How many s, p, d and f electrons does Zr⁶⁺ have?

Zr⁶⁺ (selenium-like zirconium) has 34 electrons and a fixed nucleus, with H = Σᵢ(−½∇ᵢ² − 40/rᵢ) + W (continuum, nonrelativistic, atomic units), where W sums 1/rᵢⱼ over 561 pairs. Let n count the electrons with orbital angular momentum l. Bound ⟨n⟩ in an exact ground state, of energy E.

Bounds are rounded outwards (lower ones down, upper ones up). The gap and percentages come from the printed numbers.

The Hartree–Fock determinant [Ar] 3d¹⁰ 4s² 4p⁴ ³P gives E ≤ −3529. So for any number t, a lower bound L on H + tn gives, in the ground state, t⟨n⟩ ≥ L − E ≥ L + 3529. Smearing the 34 electrons to Gaussians of width s lowers their repulsion, and their difference from a screening charge (charges q shaped like exp(−r²/a²)) has a positive Coulomb energy. Dropping that square gives Onsager's inequality W ≥ Σᵢu(rᵢ) − D, with u(r) = maxₛ[Σq erf(r/√(a² + s²))/r − 1/(√(2π)s)] and D = ΣΣqq′/√(π(a² + a′²)). That leaves independent electrons, whose lowest levels we add up. At t = 0, (q, a) = (1.9, 0.039), (6.5, 0.12), (16.6, 0.35), (8.9, 0.93) gives D ≤ 1323.90 (the unrounded sum of self-energies near 36.9, 140, 314, 34.0 and cross terms near 110, 101, 20.5, 329, 69.6, 168). At a few radii, with one term for each Gaussian and the smeared electron's self-energy last, adding the terms as rounded:

r | best s | u(r) | screened charge 40 − ru
0.02 | 0.027 | 43 + 59 + 53 + 11 − 15 = 151 | 37.0
0.05 | 0.035 | 31.3 + 55.7 + 52.9 + 10.8 − 11.4 = 139.3 | 33.0
0.1 | 0.051 | 18.5 + 46.9 + 51.6 + 10.7 − 7.8 = 119.9 | 28.0
0.2 | 0.083 | 9.5 + 30.8 + 47.2 + 10.6 − 4.8 = 93.3 | 21.3
0.5 | 0.18 | 3.80 + 12.99 + 30.80 + 9.69 − 2.22 = 55.06 | 12.5
1 | 0.38 | 1.90 + 6.50 + 16.50 + 7.48 − 1.05 = 31.33 | 8.7
2 | 0.84 | 0.95 + 3.25 + 8.28 + 4.34 − 0.47 = 16.35 | 7.3

Lower bounds on the filled levels of −½∇² − 40/r + u are 1s² −655.99, 2s² −94.49, 2p⁶ −87.80, 3s² −19.07, 3p⁶ −16.40, 3d¹⁰ −11.33, 4s² −5.38, 4p⁴ −4.55, so E ≥ −2306.56 − 1323.90 ≥ −3631. That gap, 102 or 2.9% of the upper bound's size, gets divided by t, so t can't be small, while a large t distorts the atom.

The term tn shifts every level of one l by t, so t > 0 bounds the count from below and t < 0 from above. Each time the screening is refitted and the levels are refilled. An l that the determinant leaves empty is only lowered. The table has the best t of a round series, and, if that gives information, a smaller and a larger one.

l | t | L | count
s | 50 | −3396 | ≥ 2.6
s | 100 | −3206 | ≥ 3.2
s | 200 | −3006 | ≥ 2.6
s | −10 | −3739 | ≤ 21.0
s | −20 | −3880 | ≤ 17.6
s | −50 | −4583 | ≤ 21.1
p | 30 | −3356 | ≥ 5.7
p | 70 | −3116 | ≥ 5.9
p | 150 | −2925 | ≥ 4.0
p | −10 | −3810 | ≤ 28.1
p | −20 | −4041 | ≤ 25.6
p | −50 | −4919 | ≤ 27.8
d | 7 | −3561 | ≥ −4.6 (no information)
d | 15 | −3509 | ≥ 1.3
d | 30 | −3506 | ≥ 0.7
d | −10 | −3781 | ≤ 25.2
d | −20 | −3966 | ≤ 21.9
d | −50 | −4680 | ≤ 23.1
f | −7 | −3654 | ≤ 17.9
f | −15 | −3719 | ≤ 12.7
f | −30 | −3980 | ≤ 15.1

With the s levels lowered by 20, (q, a) = (2.2, 0.041), (7.5, 0.13), (14.7, 0.4), (8.4, 2.7) gives D ≤ 1053.85 and, per electron, the lower bounds 1s² −686.09, 2s² −125.34, 2p⁶ −98.64, 3s² −47.78, 4s² −30.47, 3p⁶ −25.19, 5s² −24.85, 6s² −22.54, 7s² −21.51, 8s² −21.01, 9s² −20.73, 10s² −20.55, 3d² −20.49, so H + tn ≥ −2825.70 − 1053.85 ≥ −3880. Compared with t = 0, the filling has 2 more in 5s, 2 more in 6s, 2 more in 7s, 2 more in 8s, 2 more in 9s and 2 more in 10s, with 8 fewer in 3d and 4 fewer in 4p. Hence the s count is ≤ (−3880 + 3529)/(−20) ≤ 17.6.

With the d levels raised by 15, (q, a) = (1.7, 0.038), (6.4, 0.11), (11.5, 0.34), (13.9, 0.99) gives D ≤ 1114.31 and, per electron, the lower bounds 1s² −666.12, 2s² −104.39, 2p⁶ −97.82, 3s² −25.23, 3p⁶ −22.70, 4s² −7.44, 4p⁶ −6.50, 3d⁸ −3.22, so H + tn ≥ −2394.24 − 1114.31 ≥ −3509. Compared with t = 0, the filling has 2 more in 4p, with 2 fewer in 3d. Hence the d count is ≥ (−3509 + 3529)/15 ≥ 1.3.

With the f levels lowered by 15, (q, a) = (1.9, 0.039), (6.9, 0.12), (11.7, 0.37), (13, 1) gives D ≤ 1118.39 and, per electron, the lower bounds 1s² −666.26, 2s² −104.25, 2p⁶ −97.75, 3s² −25.01, 3p⁶ −22.49, 3d¹⁰ −17.99, 4f⁶ −17.95, so H + tn ≥ −2600.08 − 1118.39 ≥ −3719. Compared with t = 0, the filling has 6 more in 4f, with 2 fewer in 4s and 4 fewer in 4p. Hence the f count is ≤ (−3719 + 3529)/(−15) ≤ 12.7.

Taking the best rows, and that each count lies between 0 and 34:

l | determinant | certified
s | 2 + 2 + 2 + 2 | 3.2 to 17.6
p | 6 + 6 + 4 | 5.9 to 25.6
d | 10 | 1.3 to 21.9
f | 0 | 0.0 to 12.7

The lower bounds account for 10.4 of the 34 electrons, or 31%. The table shows a positive mean count for s, p and d, and leaves that open for f.